Quantum bond vibrations in a C₁₅H₁₁ skeleton with one five-membered ring, one six-membered ring and one eight-membered ring

In a Su–Schrieffer–Heeger model without Coulomb terms, 15 π electrons in all, each of spin ½, move on 15 carbon atoms, bonded along 1–2–3–4–5–6–7–8–1, 4–11–12–13–14–15–10–11, 5–9–10. The one-electron matrix h has −t on each of the 17 bonds, and each t is the coordinate of its own untruncated oscillator, with the potential (t − 1)²/κ and the quantum ω. In units of an unstrained bond's hopping, κ = 0.8 and ω = 0.2. Enclose the ground energy E, counted from the free oscillators' zero-point energy.

Bounds are rounded outwards (lower ones down, upper ones up), and both terms of a bond's energy are rounded so as to lower it. The tables' gaps come from the printed numbers.

At t = 1, det(x + h) = x(x¹⁴ − 17x¹² + 113x¹⁰ − 2x⁹ − 377x⁸ + 16x⁷ + 670x⁶ − 46x⁵ − 612x⁴ + 56x³ + 244x² − 24x − 23). The occupied Hückel levels are −2.458, −1.914, −1.588, −1.494, −1.176, −0.930, −0.453, 0, the last singly, which give −20.026. A Lewis structure that doubles 1–8, 3–4, 5–9, 6–7, 10–15, 11–12, 13–14, at t = 1.8, gives E ≤ −7·2.8 = −19.6.

At any geometry the electrons' energy is at least −tr|X|, with X = h − μ, and tr|X| ≤ tr(A + XA⁻¹X)/2 for every matrix A > 0. That is quadratic in the t's, so H lies above a set of softened harmonic oscillators. For μ = 0 and a diagonal A, each atom adds −A/2. A bond gains −ct², with c the mean of 1/A on its two atoms, and its ground energy is −c/(1 − κc) + (ω/2)(√(1 − κc) − 1).
A = 2.3, as in McClelland's bound, gives E ≥ −15·1.15 − 17(0.6667 + 0.0193) = −28.912. Better, take A = 2.2 on the eleven atoms with two bonds and 2.6 on the four atoms with three bonds:
eight bonds of type 2–2: c = 5/11, 1 − κc = 7/11, energy −0.7143 − 0.0203
six bonds of type 2–3: c = 60/143, 1 − κc = 95/143, energy −0.6316 − 0.0185
three bonds of type 3–3: c = 5/13, 1 − κc = 9/13, energy −0.5556 − 0.0168
So E ≥ −(11·2.2 + 4·2.6)/2 − 8·0.7346 − 6·0.6501 − 3·0.5724 = −28.7946.

From above, relaxing the bonds to t = 1 + κp, with p the bond order, moves the levels to −3.53, −2.86, −2.37, −2.24, −1.74, −1.35, −0.76, −0.06, at an elastic cost of 4.889. From the unrounded levels, that determinant gives E ≤ −24.874, and mixing in states with one phonon and one electron–hole pair gives E ≤ −25.003 (40 ms). The tables give upper minus lower bound relative to the upper bound's gain over Hückel, here 4.977. The choice A = |X|, with μ at the Fermi level, makes the inequality exact at one geometry, but here μ lies on the half-filled level, so |X| is singular. The first two rows are worked above, and the last bound is a separate certificate with a full matrix A.
A | E ≥ | gap
a number | −28.912 | 79%
by number of bonds | −28.7946 | 76%
optimized (20 ms) | −25.696 | 14%

The optimized A leaves frequencies of 0.34 to 0.83 times ω. Against the determinant it loses 0.822, 29% of that in the potential's minimum and 71% in zero-point energy, while the phonon admixture gains 0.129. Uncertified:
bonds | relaxed t | mean t in the lower bound
1–2 | 1.44 | 1.45
1–8 | 1.58 | 1.54
2–3 | 1.53 | 1.52
3–4, 10–15 | 1.47 | 1.46
4–5 | 1.31 | 1.31
4–11 | 1.38 | 1.37
5–6 | 1.32 | 1.35
5–9 | 1.60 | 1.55
6–7 | 1.63 | 1.59
7–8 | 1.39 | 1.41
9–10 | 1.37 | 1.39
10–11 | 1.42 | 1.41
11–12 | 1.46 | 1.46
12–13 | 1.57 | 1.56
13–14 | 1.48 | 1.48
14–15 | 1.56 | 1.56

one change | range of relaxed t | E ≥, optimized A | E ≤ | gap
ω = 0.03 | as above | −25.155 | −24.896 | 5.3%
ω = 0.3 | as above | −25.979 | −25.057 | 18%
ω = 0.5 | as above | −26.502 | −25.151 | 26%
ω = 1 | as above | −27.671 | −25.336 | 44%
κ = 0.1 | 1.04 to 1.07 | −20.812 | −20.651 | 26%
κ = 0.2 | 1.08 to 1.15 | −21.532 | −21.275 | 21%
κ = 0.3 | 1.12 to 1.22 | −22.239 | −21.897 | 18%
κ = 1.2 | 1.42 to 2.00 | −28.435 | −27.496 | 13%
κ = 1.5 | 1.47 to 2.30 | −30.496 | −29.377 | 12%